Replacing the long-range repulsion in an acyclic C₁₂H₁₄ hydrocarbon by a short-range lower bound

The molecule is C₁₂H₁₄, with the SMILES C=CC=C(C=C)C(C=C)=CC=C. Its 12 carbons, numbered in that order, have one π orbital each, and the 11 bonds are 1–2–3–4–5–6, 7–8–9, 10–11–12, 4–7 and 7–10. The Hamiltonian is H = −Σ tᵢⱼhᵢⱼ + U Σ nᵢ↑nᵢ↓ + Σ Vᵢⱼ(nᵢ − 1)(nⱼ − 1), where hᵢⱼ = Σσ (c†ᵢσ cⱼσ + h.c.) hops along a bond. The hopping tᵢⱼ is 2.2 eV on 2–3, 4–5, 4–7, 7–8 and 10–11, and 2.6 eV on the other bonds, with U = 8 eV. The geometry is idealized as flat, with bonds of 1.4 Å and 120° angles; 1–2–3–4, 2–3–4–7, 7–4–5–6, 3–4–7–10, 4–7–8–9, 4–7–10–11 and 7–10–11–12 are trans. The last sum has each pair of atoms once. At r Å apart, Vᵢⱼ is the screened form U/(2√(1 + 0.6117r²)) rounded to 0.01 eV, which at the shortest distances gives 2.70 eV at 1.40 Å, 1.87 eV at 2.42 Å and 1.66 eV at 2.80 Å.

E₀ is the lowest energy of this finite Pariser–Parr–Pople model with 12 π electrons. How much of the repulsion can a short-range model keep, while staying below it as an operator?

Bounds are rounded outwards (lower ones down, upper ones up), and the uniform repulsion W is rounded down. Errors come from the printed numbers.

Up to one-body terms the repulsion is ½Σᵢⱼ Vᵢⱼnᵢnⱼ, with Vᵢᵢ = U. Its rows for inequivalent atoms are:
atom 1: 8.00, 2.70, 1.87, 1.31, 1.16, 1.31, 1.02, 0.98, 0.78, 0.82, 0.69, 0.59
atom 2: 2.70, 8.00, 2.70, 1.87, 1.66, 1.87, 1.31, 1.16, 0.89, 1.02, 0.82, 0.69
atom 3: 1.87, 2.70, 8.00, 2.70, 1.87, 1.66, 1.87, 1.66, 1.16, 1.31, 1.02, 0.82
atom 4: 1.31, 1.87, 2.70, 8.00, 2.70, 1.87, 2.70, 1.87, 1.31, 1.87, 1.31, 1.02
atom 5: 1.16, 1.66, 1.87, 2.70, 8.00, 2.70, 1.87, 1.31, 1.02, 1.66, 1.16, 0.98
atom 6: 1.31, 1.87, 1.66, 1.87, 2.70, 8.00, 1.31, 1.02, 0.82, 1.16, 0.89, 0.78

Put xᵢ = nᵢ − 1, so that Σxᵢ = 0; all eigenvalues below are on such neutral vectors. If V − W is positive semidefinite on them, dropping ½x·(V − W)x can only lower the energy. This is Onsager's argument, and it leaves the repulsion W and a one-body potential. The simpler model's ground state, tried in the full H, also gives an upper bound. A uniform on-site W can be as large as V's least eigenvalue, 4.618 eV, whose charge pattern is (0.03, −0.12, 0.30, −0.55, 0.29, −0.09, 0.55, −0.29, 0.09, −0.30, 0.12, −0.03). With W = 4.61 eV, the dropped term's mean in H's numerical ground state is spread over V's eigenvectors as follows.

eigenvalue v | ⟨x²⟩ along it | ½(v − 4.61)⟨x²⟩
4.618 | 0.5625 | 0.002
4.870 | 0.5268 | 0.068
4.946 | 0.5090 | 0.086
4.972 | 0.4945 | 0.090
5.374 | 0.4952 | 0.189
5.528 | 0.4747 | 0.218
6.117 | 0.2357 | 0.178
6.848 | 0.1314 | 0.147
8.091 | 0.0778 | 0.135
8.263 | 0.1261 | 0.230
11.278 | 0.0351 | 0.117

A small semidefinite program then chooses, for each of three ranges, a W that is positive semidefinite on neutral vectors and makes that mean nearly least, and V − W ⪰ 0 is checked exactly after rounding. The table has one entry of each symmetry class where some W isn't 0.

atom or pair | V | W on-site | W up to one bond | W up to two bonds
1 | 8.00 | 5.88 | 5.80 | 6.82
2 | 8.00 | 4.34 | 5.03 | 5.85
3 | 8.00 | 5.04 | 5.44 | 5.88
4 | 8.00 | 4.39 | 5.31 | 6.11
5 | 8.00 | 4.31 | 5.69 | 5.99
6 | 8.00 | 5.76 | 6.11 | 6.22
1–2 | 2.70 | 0 | 0.24 | 1.17
2–3 | 2.70 | 0 | 0.39 | 0.81
3–4 | 2.70 | 0 | 0.37 | 0.78
4–5 | 2.70 | 0 | 0.42 | 0.92
4–7 | 2.70 | 0 | 0.38 | 1.00
5–6 | 2.70 | 0 | 0.79 | 0.99
1–3 | 1.87 | 0 | 0 | 0.42
2–4 | 1.87 | 0 | 0 | 0.12
3–5 | 1.87 | 0 | 0 | 0.17
3–7 | 1.87 | 0 | 0 | 0.31
4–6 | 1.87 | 0 | 0 | 0.24
4–8 | 1.87 | 0 | 0 | 0.22

Each interacting model's energy is certified by Barta's inequality in Lieb's cone of spin-reflection-positive states, in about 12 s. The best determinant found, which breaks spin symmetry with |n↑ − n↓| up to 0.54, gives −19.870 eV, which is 2.809 eV above the last row's upper bound. Errors are measured from that bound, as shares of this correlation energy.

W | largest eigenvalue of V − W | dropped term's mean in H's state | Σ⟨nᵢ↑nᵢ↓⟩ in the simpler model | E₀ ≥ | E₀ ≤ | lower bound's error
none (Hartree) | 11.28 | 9.917 | 3.00 | −35.768 | −19.392 | 466%
uniform on-site | 6.67 | 1.460 | 2.01 | −24.250 | −22.557 | 56%
on-site | 6.31 | 0.914 | 1.93 | −23.662 | −22.602 | 35%
up to one bond | 5.24 | 0.517 | 1.90 | −23.223 | −22.651 | 19%
up to two bonds | 3.56 | 0.311 | 1.87 | −22.998 | −22.671 | 11%
all of V | 0.00 | 0.000 | 1.83 | −22.680 | −22.679 | –

Cutting V off in the fluctuations x, while keeping the one-body potential, isn't safe. Taking U alone or U and the bonds' Vᵢⱼ as W leaves least eigenvalues of −3.38 and −3.95 eV in V − W, and gives energies of about −18.528 and −22.576 eV, both above E₀.